NH₃⁹⁺ as an irregular planar cluster: a two-sided bound from Temple's inequality, with the next level bounded by Sturmians

An electron moves around these fixed nuclei, with positions (x, y, z) in bohr:
  1: charge 7 at (0, 0, 0)
  2: charge 1 at (−0.09, −0.03, 0)
  3: charge 1 at (0.11, −0.02, 0)
  4: charge 1 at (0.02, −0.1, 0)
E is the ground-state energy. In atomic units, without the constant repulsion between the nuclei, H = −∇²/2 + V, where V is the sum over the nuclei of −(charge)/(distance from the nucleus). Write Δ for ∇².
A variational calculation with many Gaussians gives E ≈ −43.408 (computed). It guides the search, but the proof does not rely on it. The task is to bound E from both sides, without a basis set. Proved bounds are rounded outwards at each step, and the window comes from the printed bounds.

Let E₁ be the next level among states that are even in z, as the lowest one is. On these states (H − E)(H − E₁) ≥ 0, as no level lies between. For a trial state with mean ⟨H⟩ < E₁ and variance σ² = ⟨H²⟩ − ⟨H⟩², that gives
  ⟨H⟩ − σ²/(E₁ − ⟨H⟩) ≤ E ≤ ⟨H⟩ (Temple's inequality).
E₁ may be replaced by a proved lower bound that is still above ⟨H⟩, but not by a variational estimate, which is too high. So first bound E₁ from below.

Let T = (k² − ∇²)/2. By the Birman–Schwinger principle, H has as many levels below −k²/2 as −kT⁻¹V has eigenvalues above k. For one nucleus of charge Z, that operator's eigenvalues are Z/n, and its eigenfunctions are the Sturmians of shell n, which are hydrogen-like orbitals that all have the exponent k. Keep the shells n ≤ N on each nucleus, and raise its other eigenvalues to Z/(N + 1). In the inner product ⟨f|T|g⟩, that gives
  −kT⁻¹V ≤ C + F,
where the number C is the sum of Z/(N + 1) over the nuclei, and F is the sum of Z(1/n − 1/(N + 1)) times the projection on each shell that is kept. F has finite rank, so its eigenvalues are those of a small matrix of the Sturmians' overlaps. These are polynomials times exponentials, such as (1 + kR) exp(−kR) for two 1s Sturmians a distance R apart. If C plus F's second largest eigenvalue on these states is at most k, then E₁ ≥ −k²/2. Here are the smallest such k, rounded up, as shells are added:
  N | size of the matrix | C | k | F's two largest eigenvalues | −k²/2, rounded down
  1 | 4 | 5.000 | 5.15 | 4.743, 0.143 | −14
One more step, not shown, raises the bound by less than 5% of its distance from the computed E, so it is not kept. At k = 5.15, the condition was verified in interval arithmetic, which proves E₁ ≥ −14.

Terms that are alike share a coefficient, and are written as sums:
  Σ is over all the nuclei
  Σ_A is over nucleus 1
  Σ_B is over nucleus 2
  Σ_D is over nucleus 4
  Σ_K is over the pair (1, 2), 0.095 apart
  Σ_L is over the pair (1, 3), 0.11 apart
  Σ_M is over the pair (1, 4), 0.10 apart
  Σ_N is over the pair (3, 4), 0.12 apart
  Σ_O is over the pair (2, 4), 0.13 apart
  Σ_U is over the triple (1, 3, 4)
Inside a sum, a, b and d are the electron's distances from the first, second and third nucleus. So |∇a| = 1 and Δa = 2/a, and c = ∇a·∇b is the cosine of the angle between the directions to the two nuclei. Also r² = x² + y² + z².

Now take ψ = P, with P a combination of Slater-like functions, so that Hψ = VP − ΔP/2. The variance is the mean square of Hψ/ψ − ⟨H⟩, the deviation of the local energy. The tables of regions show where that is large, but do not steer the search. Each round scans a fixed list of functions, with exponents and constants sized from the variational calculation, skipping any that are nearly combinations of those in use. Of the candidates that do not raise ⟨H⟩ too far, it keeps the one that gives the least σ². The others shown are sampled afterwards, favouring a low σ² or ⟨H⟩ but leaving out near-ties with the one kept. These rounds are only computed, and the last state is then treated rigorously.

Using the computed E, draw an exponent at random near 0.9√(−2E), and round it. Start with equal orbitals on all the nuclei, P = Σ(exp(−8.4a)).
Then ⟨H⟩ ≈ −41.0 and σ² ≈ 810. Temple's correction is about 810/27 ≈ 30.

Round 1. The variance comes from these regions:
  region | probability | share of σ² | mean deviation there
  within 0.03 of nucleus 1 | 1% | 29% | −160
  within 0.03 of nucleus 2 | under 0.5% | 13% | 110
  within 0.03 of nucleus 3 | under 0.5% | 14% | 120
  within 0.03 of nucleus 4 | 1% | 12% | 100
  in between | 90% | 32% | −1
  over 0.3 from every nucleus | 8% | under 0.5% | 2.5
Some of the candidates have these Laplacians:
  f = Σ_A(exp(−8.4a)/(0.2 + a)), Δf = Σ_A((−16.8/(a(0.2 + a)) + 70.56/(0.2 + a) − 2/(a(0.2 + a)²) + 16.8/(0.2 + a)² + 2/(0.2 + a)³) exp(−8.4a)).
  f = Σ_N(exp(−8.4a)/(0.5 + b)), Δf = Σ_N((−16.8/(a(0.5 + b)) + 70.56/(0.5 + b) − 2/(b(0.5 + b)²) + 16.8c/(0.5 + b)² + 2/(0.5 + b)³) exp(−8.4a)).
  f = Σ_L(exp(−8.4a)/(0.5 + b)), Δf = Σ_L((−16.8/(a(0.5 + b)) + 70.56/(0.5 + b) − 2/(b(0.5 + b)²) + 16.8c/(0.5 + b)² + 2/(0.5 + b)³) exp(−8.4a)).
  f = Σ_A(exp(−8.4a)), Δf = Σ_A((70.56 − 16.8/a) exp(−8.4a)).
With the coefficients that minimize σ² for each of the 90 candidates, the results include:
  function | its coefficient | ⟨H⟩ | σ²
  Σ_A(exp(−8.4a)/(0.2 + a)) | 0.48 | −42.92 | 237
  Σ_N(exp(−8.4a)/(0.5 + b)) | −0.42 | −41.03 | 691
  Σ_L(exp(−8.4a)/(0.5 + b)) | 5.1 | −43.12 | 88.7
  Σ_A(exp(−8.4a)) | 9.7 | −43.25 | 18.3
Keep Σ_A(exp(−8.4a)). Rounded, P = Σ(exp(−8.4a)) + 10 Σ_A(exp(−8.4a)).
Then ⟨H⟩ ≈ −43.25 and σ² ≈ 18. Temple's correction is about 18/29 ≈ 0.62.

Round 2. The variance comes from these regions:
  region | probability | share of σ² | mean deviation there
  within 0.03 of nucleus 1 | 2% | 26% | 10
  within 0.03 of nucleus 2 | under 0.5% | 2% | 2
  within 0.03 of nucleus 3 | under 0.5% | 5% | 7
  within 0.03 of nucleus 4 | under 0.5% | 2% | within ±0.5
  in between | 90% | 57% | −0.5
  over 0.3 from every nucleus | 8% | 8% | 4.3
Some of the candidates have these Laplacians:
  f = Σ_O((b² − a²) exp(−30b)), Δf = Σ_O((60a²/b − 180b − 900a² + 120ac + 900b²) exp(−30b)).
  f = Σ_M((a² − b²) exp(−30a)), Δf = Σ_M((−180a + 60b²/a + 900a² − 900b² + 120bc) exp(−30a)).
  f = Σ_M((a² − b²) exp(−15a)), Δf = Σ_M((−90a + 30b²/a + 225a² − 225b² + 60bc) exp(−15a)).
  f = Σ_M((a + b)² exp(−4.2a − 4.2b)), Δf = Σ_M((4(a + b)/a − 8.4(a + b)²/a + 4(a + b)/b − 8.4(a + b)²/b + 4(1 + c) − 33.6(1 + c)(a + b) + 35.28(1 + c)(a + b)²) exp(−4.2a − 4.2b)).
  f = Σ_M(ab exp(−15a − 15b)), Δf = Σ_M((2a/b + 2b/a − 30a(2 + c) − 30b(2 + c) + 2c + 450ab(1 + c)) exp(−15a − 15b)).
  f = Σ_L(exp(−4.2a − 4.2b)/(a + b)), Δf = Σ_L((−8.4/(a(a + b)) − 8.4/(b(a + b)) + 35.28(1 + c)/(a + b) − 2/(a(a + b)²) − 2/(b(a + b)²) + 16.8(1 + c)/(a + b)² + 4(1 + c)/(a + b)³) exp(−4.2a − 4.2b)).
  f = Σ_L(exp(−8.4b)/(0.5 + a)), Δf = Σ_L((−16.8/(b(0.5 + a)) + 70.56/(0.5 + a) − 2/(a(0.5 + a)²) + 16.8c/(0.5 + a)² + 2/(0.5 + a)³) exp(−8.4b)).
With the coefficients that minimize σ² for each of the 89 candidates, the results include:
  function | its coefficient | ⟨H⟩ | σ²
  Σ_O((b² − a²) exp(−30b)) | 4.7 | −43.24 | 17.5
  Σ_M((a² − b²) exp(−30a)) | 43 | −43.26 | 10.3
  Σ_M((a² − b²) exp(−15a)) | 48 | −43.25 | 13.0
  Σ_M((a + b)² exp(−4.2a − 4.2b)) | −3.1 | −43.37 | 15.0
  Σ_M(ab exp(−15a − 15b)) | 240 | −43.28 | 11.2
  Σ_L(exp(−4.2a − 4.2b)/(a + b)) | −0.016 | −43.24 | 17.8
  Σ_L(exp(−8.4b)/(0.5 + a)) | no gain (meaning under about 1%)
Keep Σ_M((a² − b²) exp(−30a)). Rounded, P = Σ(exp(−8.4a)) + 12 Σ_A(exp(−8.4a)) + 40 Σ_M((a² − b²) exp(−30a)).
Then ⟨H⟩ ≈ −43.25 and σ² ≈ 10. Temple's correction is about 10/29 ≈ 0.34.

Round 3. The variance comes from these regions:
  region | probability | share of σ² | mean deviation there
  within 0.03 of nucleus 1 | 2% | 6% | within ±0.5
  within 0.03 of nucleus 2 | under 0.5% | 1% | −2
  within 0.03 of nucleus 3 | under 0.5% | 3% | 2
  within 0.03 of nucleus 4 | under 0.5% | 2% | −4
  in between | 90% | 74% | −0.4
  over 0.3 from every nucleus | 8% | 14% | 4.3
Some of the candidates have these Laplacians:
  f = Σ_M(a exp(−8.4b)), Δf = Σ_M((2/a − 16.8a/b + 70.56a − 16.8c) exp(−8.4b)).
  f = Σ_M(ab exp(−4.2a − 4.2b)), Δf = Σ_M((2a/b + 2b/a − 8.4a(2 + c) − 8.4b(2 + c) + 2c + 35.28ab(1 + c)) exp(−4.2a − 4.2b)).
  f = Σ_M(b² exp(−8.4a)), Δf = Σ_M((6 − 16.8b²/a + 70.56b² − 33.6bc) exp(−8.4a)).
  f = Σ_L((b² − a²) exp(−15b)), Δf = Σ_L((30a²/b − 90b − 225a² + 60ac + 225b²) exp(−15b)).
  f = Σ_A(exp(−15a)), Δf = Σ_A((225 − 30/a) exp(−15a)).
With the coefficients that minimize σ² for each of the 88 candidates, the results include:
  function | its coefficient | ⟨H⟩ | σ²
  Σ_U(exp(−2.8a − 2.8b − 2.8d)) | 0.85 | −43.26 | 9.84
  Σ_M(a exp(−8.4b)) | −2.4 | −43.30 | 8.57
  Σ_M(ab exp(−4.2a − 4.2b)) | −18 | −43.38 | 5.61
  Σ_M(b² exp(−8.4a)) | −17 | −43.38 | 4.62
  Σ_L((b² − a²) exp(−15b)) | 9.9 | −43.26 | 9.52
  Σ_A(exp(−15a)) | 0.32 | −43.27 | 10.1
Keep Σ_M(b² exp(−8.4a)). Rounded, P = Σ(exp(−8.4a)) + 12 Σ_A(exp(−8.4a)) + 40 Σ_M((a² − b²) exp(−30a)) − 17 Σ_M(b² exp(−8.4a)).
Then ⟨H⟩ ≈ −43.38 and σ² ≈ 4.7. Temple's correction is about 4.7/29 ≈ 0.16.

Round 4. The variance comes from these regions:
  region | probability | share of σ² | mean deviation there
  within 0.03 of nucleus 1 | 2% | 22% | 3
  within 0.03 of nucleus 2 | under 0.5% | 3% | within ±0.5
  within 0.03 of nucleus 3 | under 0.5% | 9% | 4
  within 0.03 of nucleus 4 | under 0.5% | 3% | −1
  in between | 92% | 55% | within ±0.05
  over 0.3 from every nucleus | 6% | 8% | −1.0
Some of the candidates have these Laplacians:
  f = Σ_M((a + b) exp(−4.2a − 4.2b)), Δf = Σ_M((2/a − 8.4(a + b)/a + 2/b − 8.4(a + b)/b − 16.8(1 + c) + 35.28(1 + c)(a + b)) exp(−4.2a − 4.2b)).
  f = Σ_O((a + b) exp(−4.2a − 4.2b)), Δf = Σ_O((2/a − 8.4(a + b)/a + 2/b − 8.4(a + b)/b − 16.8(1 + c) + 35.28(1 + c)(a + b)) exp(−4.2a − 4.2b)).
  f = Σ_K(exp(−6.72a − 1.68b)), Δf = Σ_K((−13.44/a − 3.36/b + 2.8224(17 + 8c)) exp(−6.72a − 1.68b)).
  f = Σ_O(exp(−4.2a − 4.2b)), Δf = Σ_O((−8.4/a − 8.4/b + 35.28(1 + c)) exp(−4.2a − 4.2b)).
  f = Σ_B(a exp(−15a)), Δf = Σ_B((2/a − 60 + 225a) exp(−15a)).
With the coefficients that minimize σ² for each of the 87 candidates, the results include:
  function | its coefficient | ⟨H⟩ | σ²
  Σ_M((a + b) exp(−4.2a − 4.2b)) | −0.59 | −43.392 | 4.52
  Σ_O((a + b) exp(−4.2a − 4.2b)) | −0.99 | −43.395 | 4.35
  Σ_K(exp(−6.72a − 1.68b)) | 1.0 | −43.384 | 4.32
  Σ_L((b² − a²) exp(−15b)) | 9.7 | −43.385 | 3.81
  Σ_M(ab exp(−15a − 15b)) | 120 | −43.388 | 3.61
  Σ_O(exp(−4.2a − 4.2b)) | 0.62 | −43.382 | 4.11
  Σ_B(a exp(−15a)) | 0.69 | −43.384 | 4.57
Keep Σ_M(ab exp(−15a − 15b)). Rounded, P = Σ(exp(−8.4a)) + 12 Σ_A(exp(−8.4a)) + 30 Σ_M((a² − b²) exp(−30a)) − 16 Σ_M(b² exp(−8.4a)) + 100 Σ_M(ab exp(−15a − 15b)).
Then ⟨H⟩ ≈ −43.39 and σ² ≈ 3.6. Temple's correction is about 3.6/29 ≈ 0.12.

Round 5. The variance comes from these regions:
  region | probability | share of σ² | mean deviation there
  within 0.03 of nucleus 1 | 2% | 13% | 3
  within 0.03 of nucleus 2 | under 0.5% | 4% | within ±0.5
  within 0.03 of nucleus 3 | under 0.5% | 10% | 4
  within 0.03 of nucleus 4 | under 0.5% | 10% | −7
  in between | 92% | 55% | within ±0.05
  over 0.3 from every nucleus | 6% | 8% | −0.7
Some of the candidates have these Laplacians:
  f = Σ_L(exp(−8.4a − 4.2b)), Δf = Σ_L((−16.8/a − 8.4/b + 17.64(5 + 4c)) exp(−8.4a − 4.2b)).
  f = Σ_D(a² exp(−30a)), Δf = Σ_D((6 − 180a + 900a²) exp(−30a)).
  f = Σ_D(a exp(−8.4a)), Δf = Σ_D((2/a − 33.6 + 70.56a) exp(−8.4a)).
  f = Σ_M(exp(−8.4a)/(0.2 + b)), Δf = Σ_M((−16.8/(a(0.2 + b)) + 70.56/(0.2 + b) − 2/(b(0.2 + b)²) + 16.8c/(0.2 + b)² + 2/(0.2 + b)³) exp(−8.4a)).
  f = Σ_O(exp(−4.2a − 8.4b)), Δf = Σ_O((−8.4/a − 16.8/b + 17.64(5 + 4c)) exp(−4.2a − 8.4b)).
With the coefficients that minimize σ² for each of the 86 candidates, the results include:
  function | its coefficient | ⟨H⟩ | σ²
  Σ_L(exp(−8.4a − 4.2b)) | no gain
  Σ_D(a² exp(−30a)) | −73 | −43.389 | 3.36
  Σ_D(a exp(−8.4a)) | −3.2 | −43.402 | 2.21
  Σ_M(exp(−8.4a)/(0.2 + b)) | 0.29 | −43.398 | 2.13
  Σ_O(exp(−4.2a − 8.4b)) | 0.84 | −43.397 | 2.00
  Σ_M((a + b) exp(−4.2a − 4.2b)) | −1.7 | −43.403 | 2.87
Keep Σ_O(exp(−4.2a − 8.4b)). Rounded, P = Σ(exp(−8.4a)) + 14 Σ_A(exp(−8.4a)) + 26 Σ_M((a² − b²) exp(−30a)) − 16 Σ_M(b² exp(−8.4a)) + 200 Σ_M(ab exp(−15a − 15b)) + 0.8 Σ_O(exp(−4.2a − 8.4b)).
Then ⟨H⟩ ≈ −43.396 and σ² ≈ 2.0. Temple's correction is about 2.0/29 ≈ 0.069.
One more round still finds a gain, but only five rounds were planned, so stop here.

For the last state kept, integration with interval arithmetic on boxes, with separate bounds at the nuclei and far away, gives −43.4023 ≤ ⟨H⟩ ≤ −43.3897 and σ² ≤ 2.06. Temple's correction is at most 2.06/29.3 ≤ 0.0704, which proves −43.4727 ≤ E ≤ −43.3897, a window of 0.083.